Moment hierarchy for the spin-1/2 XXZ model on a four-coordinated tetragonal net, J = (1, 1), Δ = 3

Spins 1/2 with Pauli matrices X, Y, Z sit on an infinite four-coordinated tetragonal net. Its 3D cell has four sites (A1 to A4), and A4(0,0,1) is A4 shifted by (0,0,1) cells. Each cell's eight bonds form two symmetry classes:
class 1, J₁ = 1: A1–A2, A1–A4(0,0,1), A2–A3, A3–A4 (making chains)
class 2, J₂ = 1: A1–A2(0,−1,−1), A1–A4(1,0,1), A2–A3(1,0,−1), A3–A4(0,1,0) (making chains)
H = Σ J (XᵢXⱼ + YᵢYⱼ + Δ ZᵢZⱼ) counts each bond once, with Δ = 3. Bound the ground-state energy per site, e.

Bounds and proved ranges are rounded outwards (lower ends down, upper ends up). Gaps and percentages come from the printed numbers.

Let t₁, t₂ be the means of ⟨XX + YY⟩ over each class and z₁, z₂ those of ⟨ZZ⟩ over each class. Then e = t₁ + t₂ + 3z₁ + 3z₂. Averaged over spin rotations about z, a bond has ⟨XX⟩ = ⟨YY⟩ = t/2. One bond splits into blocks with ZZ = −1 and 1, with levels −5, −1, 3. Term by term, e ≥ −2 × 5 = −10.0000.

Any state bounds e from above. These repeat a unit along the given cell vectors, perhaps with commuting or disjoint gates on top, so that interval arithmetic can evaluate them on the infinite lattice.
optimized unit | repeated by | e ≤
four unentangled spins | (1,0,0) (0,1,0) (0,0,1) | −6 + 10⁻⁶
four spins with 8 commuting gates exp(−iθSᶻSᶻ), one a bond, in local axes | (1,0,0) (0,1,0) (0,0,1) | −6.2169
one 16-site cluster | (1,1,1) (1,−1,0) (0,0,2) | −6.1174
one 16-site cluster joined by four 4-site gates | (1,1,1) (1,−1,0) (0,0,2) | −6.1991

The matrix ⟨P†Q⟩ over any list of operators is positive semidefinite in every state. A ground state averaged over symmetries keeps its energy, so entries can be equated under translations and 8 point operations, and many vanish or coincide by spin symmetries and time reversal. Optimizing over the remaining entries, or moments, is a semidefinite program, whose dual certificate is verified in interval arithmetic. The list is centred on A1, with 1 included, and reach is the sum of an operator's sites' distances from the centre, in bonds. For example, with A1, A2, A2(0,−1,−1), A4(0,0,1) as sites 0 to 3, the matrix's real part includes
P \ Q | X₀ | X₁ | X₂ | iZ₀Y₂ | iZ₀Y₃
X₀ | 1 | (1/2)t₁ | (1/2)t₂ | (1/2)t₂ | (1/2)t₁
X₁ | (1/2)t₁ | 1 | ⟨X₁X₂⟩ | 0 | 0
X₂ | (1/2)t₂ | ⟨X₁X₂⟩ | 1 | −z₂ | 0
iZ₀Y₂ | (1/2)t₂ | 0 | −z₂ | 1 | ⟨Y₂Y₃⟩
iZ₀Y₃ | (1/2)t₁ | 0 | 0 | ⟨Y₂Y₃⟩ | 1

rung | operators added (how many) | moments | e ≥ | relative gap to −6.2169 | uncertified t₁, t₂, z₁, z₂ | seconds
1 | X, Y, Z to reach 1 (15); H's own bond strings to reach 1 (12) | 12 | −6.4437 | 3.6% | −0.44, −0.44, −0.93, −0.93 | <0.1
2 | X, Y, Z to reach 2 (51); H's own bond strings to reach 3 (48) | 290 | −6.4437 | 3.6% | −0.44, −0.44, −0.93, −0.93 | <0.1
3 | other Pauli strings on bonds to reach 1 (24) | 290 | −6.3032 | 1.4% | −0.31, −0.31, −0.95, −0.95 | 0.1
4 | products of spins two steps apart to reach 2 (162) | 945 | −6.2520 | 0.56% | −0.27, −0.27, −0.95, −0.95 | 0.7
5 | three-spin products to reach 2 (162) | 945 | −6.2359 | 0.31% | −0.25, −0.25, −0.96, −0.96 | 0.9
6 | other Pauli strings on bonds to reach 5 (312); three-spin products to reach 3 (486) | 4314 | −6.2235 | 0.11% | −0.22, −0.22, −0.96, −0.96 | 33
Three-spin products live on connected triples.

Starting from rung 5's −6.2359, each group of operators is either dropped or extended by one shell, and the extensions' gains were used to choose rung 6:
operators | e ≥ if dropped | next reach (how many) | moments | e ≥ if extended
X, Y, Z | −6.2359 | 3 (159) | 2085 | −6.2349
H's own bond strings | −6.2395 | not run | – | –
other Pauli strings on bonds | −6.2359 | 3 (96) | 1551 | −6.2328
products of spins two steps apart | −6.2604 | not run | – | –
three-spin products | −6.2520 | 3 (486) | 1551 | −6.2248
Dropping products of spins two steps apart costs most, 0.0245 or 129% of that rung's gap. Of the extensions that were run, that of three-spin products gains most, 0.0111 or 58% of that rung's gap. Adding other Pauli strings on bonds gained 0.1405 at first, but none of that is lost by dropping them now.

Rung 6 raises the −10.0000 found by hand to −6.2235, with a separate certificate that isn't printed. So −6.2235 ≤ e ≤ −6.2169, which is 0.2169 to 0.2235 below the unentangled state's −6. Quantum Monte Carlo on 1440 sites at temperature 1/10 gives an uncertified −6.2205 ± 0.0009. Minimizing and maximizing a mean under rung 5 and e ≤ −6.2169 bounds it too.
symmetry-averaged mean | rung 6, uncertified | best trial state | proved range
t₁ | −0.224 | −0.212 | −0.346 to −0.146
t₂ | −0.224 | −0.212 | −0.346 to −0.146
z₁ | −0.962 | −0.966 | not run
z₂ | −0.962 | −0.966 | −0.979 to −0.927
XX on A1–A3 (2 steps) | 0.007 | not run | −0.012 to 0.034
XX on A1–A3(1,0,1) (2 steps) | 0.007 | not run | −0.006 to 0.030
XX on A1–A4 (3 steps) | −0.004 | not run | −0.153 to 0.141
XX on A1–A2(0,−1,1) (3 steps) | −0.004 | not run | not run
XX on A1–A1(0,0,1) (4 steps) | 0.005 | not run | not run

At other values of Δ, rung 5 and a state with commuting gates, its repeating unit and angles chosen afresh for each row, give these bounds, beside the rung's uncertified means:
Δ | e ≥ | e ≤ | relative gap | t₁ | t₂ | z₁ | z₂ | XX on A1–A3
0 | −2.2653 | −2.1581 | 5.0% | −1.13 | −1.13 | −0.21 | −0.21 | 0.47
1 | −2.8639 | −2.5578 | 12% | −0.95 | −0.95 | −0.48 | −0.48 | 0.28
2 | −4.3695 | −4.3163 | 1.2% | −0.40 | −0.40 | −0.89 | −0.89 | 0.03
4 | −8.1737 | −8.1644 | 0.11% | −0.18 | −0.18 | −0.98 | −0.98 | 0.005
5 | −10.1374 | −10.1321 | 0.052% | −0.14 | −0.14 | −0.99 | −0.99 | 0.003
7 | −14.0971 | −14.0948 | 0.016% | −0.10 | −0.10 | −0.99 | −0.99 | 0.001